A particle on a graph of six sites and eight bonds with three leads

A particle hops with amplitude −1 along the bonds 1–2, 1–3, 2–3, 2–4, 3–5, 3–6, 4–6, 5–6, and along semi-infinite chains: one at site 1 and two at site 4. The graph's sites have energies ε, and the chains' sites 0. Is the bottom of the spectrum, E₀, a bound state below the band edge −2?
  (a) ε = (2, 0, 2, 2, 3, 1)
  (b) ε = (0, 0, 0, 0, 0, 0)
  (c) ε = (2, 1, 2, 2, 3, 0)
  (d) ε = (2, 2, 0, 0, 1, 0)

Bounds are rounded outwards (lower ones down, upper ones up). Percentages come from the rounded numbers as printed.

(a) No hopping is positive, so for any positive ψ, H minus the ratios Hψ/ψ is a sum of squares. The least ratio is therefore a lower bound, even if ψ is not normalizable. Let ψ change by a factor x with each step out along a chain, where the ratio is then −x − 1/x. With x = 1 and ψ = (6, 11, 7, 9, 3, 7), Hψ on the graph is
  12 − 11 − 7 − 6 = −12, −6 − 7 − 9 = −22, 14 − 6 − 11 − 3 − 7 = −13, 18 − 11 − 7 − 18 = −18, 9 − 7 − 7 = −5, 7 − 7 − 9 − 3 = −12
The least ratio is −2 there and −2 outside, so E₀ ≥ −2. So nothing binds below the band. Long waves on a chain approach −2, so E₀ = −2.

(b) With x = 2/5 and ψ = (11, 13, 15, 12, 9, 12), Hψ is
  −13 − 15 − 22/5 = −162/5, −11 − 15 − 12 = −38, −11 − 13 − 9 − 12 = −45, −13 − 12 − 48/5 = −173/5, −15 − 12 = −27, −15 − 12 − 9 = −36
The least ratio is −3 there and −29/10 outside, so E₀ ≥ −3.

For an upper bound, take x = 2/5 and ψ = (6, 7, 8, 6, 5, 6). A chain at site i has the amplitudes ψᵢx, ψᵢx², …, which add ψᵢ²x²/(1 − x²) to the squared norm and −2ψᵢ²x/(1 − x²) to the energy. Over the chains Σψᵢ² = 108, so ⟨H⟩ = [−2(42 + 48 + 56 + 42 + 40 + 48 + 36 + 30) − 108·(20/21)]/[246 + 108·(4/21)] = −918/311 ≤ −2.9517. As that is below −2, the particle binds.

Hence −3 ≤ E₀ ≤ −2.9517, a gap of 5.1% of the trial state's binding energy (2.9517 − 2 = 0.9517). Numerically (uncertified) E₀ ≈ −2.9554, so the lower bound has 92% of the slack.

(c) With x = 1 and ψ = (2, 3, 3, 4, 2, 5), Hψ is
  4 − 3 − 3 − 2 = −4, 3 − 2 − 3 − 4 = −6, 6 − 2 − 3 − 2 − 5 = −6, 8 − 3 − 5 − 8 = −8, 6 − 3 − 5 = −2, −3 − 4 − 2 = −9
The least ratio is −2 there and −2 outside, so E₀ ≥ −2. So nothing binds below the band. Long waves on a chain approach −2, so E₀ = −2.

(d) With x = 1/2 and ψ = (10, 14, 26, 27, 15, 27), Hψ is
  20 − 14 − 26 − 5 = −25, 28 − 10 − 26 − 27 = −35, −10 − 14 − 15 − 27 = −66, −14 − 27 − 27 = −68, 15 − 26 − 27 = −38, −26 − 27 − 15 = −68
The least ratio is −33/13 there and −5/2 outside, so E₀ ≥ −33/13 ≥ −2.5385.

For an upper bound, take x = 1/2 and ψ = (3, 4, 7, 7, 4, 7). Over the chains Σψᵢ² = 107, so ⟨H⟩ = [−2(12 + 21 + 28 + 28 + 28 + 49 + 49 + 28) + 18 + 32 + 16 − 107·(4/3)]/[188 + 107·(1/3)] = −1688/671 ≤ −2.5156. As that is below −2, the particle binds.

Hence −2.5385 ≤ E₀ ≤ −2.5156, a gap of 4.4% of the trial state's binding energy (2.5156 − 2 = 0.5156). Numerically E₀ ≈ −2.5192, so the lower bound has 84% of the slack.